Free energy of the spin-½ anisotropic XY antiferromagnet in a field on the bilayer kagome lattice at T = 8

The infinite bilayer kagome lattice has sites A to F in each cell (x,y). The bonds are A–B, A–C, A–C(−1,0), A–E, A–E(0,−1), B–D, B–D(−1,0), B–F, B–F(0,−1), C–D, C–E, C–E(1,−1), D–F, D–F(1,−1), E–F and their translates, where a bare letter means cell 0. Each site has Pauli matrices X, Y, Z, and H is the sum of 2 XᵢXⱼ + YᵢYⱼ over bonds and −Zᵢ over sites. Bound f = −T ln tr e^(−H/T) per site.

Bounds are rounded outwards (lower ones down, upper ones up). Gaps and their scale Δ come from the printed numbers, and Δ is rounded up.

Cover the lattice with copies of a tile of N sites. The product of their Gibbs states gives Nf ≤ −T ln tr e^(−H_tile/T) + ⟨cut bonds⟩ (Gibbs–Bogoliubov). For a lower bound, put bonds related by H's symmetries in one class, and divide each coupling in the tile by the share of its class that the tiles keep. H is then the mean of that tiling's symmetric images, and as f is concave in H, Nf is at least the scaled tile's free energy.

The tile 1 = A, 2 = B, 3 = C, 4 = D, 5 = E, 6 = F has the trace e^(1.62) + 2e^(1.56) + 2e^(1.39) + e^(1.31) + e^(9/8) + … ≈ 91.73, and the cut bonds average zero, so f ≤ −6.0251. Scaling 1–3, 2–4, 1–5, 3–5, 2–6, 4–6 by 2 makes the trace e^(2.29) + 2e^(2.17) + e^(1.95) + 2e^(1.91) + e^(15/8) + … ≈ 144.7, so f ≥ −6.6329.

Now order the sites by y, then x, then letter. Give each a shield, a few earlier sites, and let h be its bonds to earlier sites plus its field. By strong subadditivity, f is at least the mean over sites of ⟨h⟩ − T[S(site and shield) − S(shield)]. Each term alone is at least −T ln λmax(R), where R is e^(−h/T) traced over the site.
A has the earlier neighbours C(−1,0), E(0,−1), and R has eigenvalues 2.016, 2.080, 2.273, 2.3372. Its shield then grows by E(1,−1), D(−1,0).
B has the earlier neighbours A, D(−1,0), F(0,−1), and R has eigenvalues 2.092 (×2), 2.097 (×2), 2.180, 2.193, 2.665, 2.6674. Its shield then grows by F(1,−1).
C has the earlier neighbours A, E(1,−1), and R has eigenvalues 2.016, 2.080, 2.273, 2.3372. Its shield then grows by B, F(1,−1).
D has the earlier neighbours C, B, F(1,−1), and R has eigenvalues 2.092 (×2), 2.097 (×2), 2.180, 2.193, 2.665, 2.6674. Its shield then grows by F(2,−1).
E has the earlier neighbours C, A, and R has eigenvalues 2.016, 2.080, 2.273, 2.3372. Its shield then grows by D, B.
F has the earlier neighbours E, D, B, and R has eigenvalues 2.092 (×2), 2.097 (×2), 2.180, 2.193, 2.665, 2.6674. Its shield then grows by F(−1,0).
So −(4/3) ln(2.3372 × 2.6674 × 2.3372 × 2.6674 × 2.3372 × 2.6674) gives f ≥ −7.33. The Markov entropy decomposition instead minimizes that mean over density matrices that agree wherever their images under H's symmetries overlap, with shields grown to k sites. Its gap to the best tiling's f ≤ −6.0251 is given relative to Δ = 0.761, the most that the best lower bound lets f lie below −T ln 2.
k | unknown averages | f ≥ | gap/Δ | time
2 | 68 | −6.4474 | 55% | 0.3 s
3 | 154 | −6.3334 | 41% | 0.3 s
4 | 866 | −6.3054 | 37% | 4 s

These are some uncertified averages in the density matrices that attain those bounds, with a dash where none of them holds the sites.
average | k = 2 | k = 3 | k = 4
⟨XX⟩ on A, B | −0.339 | −0.306 | −0.283
⟨YY⟩ on A, B | −0.135 | −0.125 | −0.113
⟨XX⟩ on A, C | −0.217 | −0.205 | −0.196
⟨YY⟩ on A, C | −0.105 | −0.100 | −0.102
⟨Z⟩ on A | 0.104 | 0.106 | 0.107
⟨XX⟩ on A, E(1,−1) | 0.744 | 0.214 | 0.129
⟨XX⟩ on C(−1,0), E(1,−1) | – | −0.354 | −0.159
⟨XX⟩ on E(0,−1), E(1,−1) | – | −0.354 | −0.082
⟨XX⟩ on A, D(−1,0) | 0.361 | 0.183 | 0.108

With translations as the only lattice symmetry, k = 3 gives −6.4391. For comparison, the high-temperature series −T ln 2 − (27/4)T⁻¹ + 6T⁻² + (139/24)T⁻³ is no bound. It is set beside the bounds on f here.
T | k = 3 ≥ | tiles ≤ | series
32 | −22.389 | −22.310 | −22.386
16 | −11.501 | −11.343 | −11.487
8 | −6.334 | −6.025 | −6.284
4 | −4.136 | −3.614 | −3.995
2 | −3.356 | −2.659 | −2.537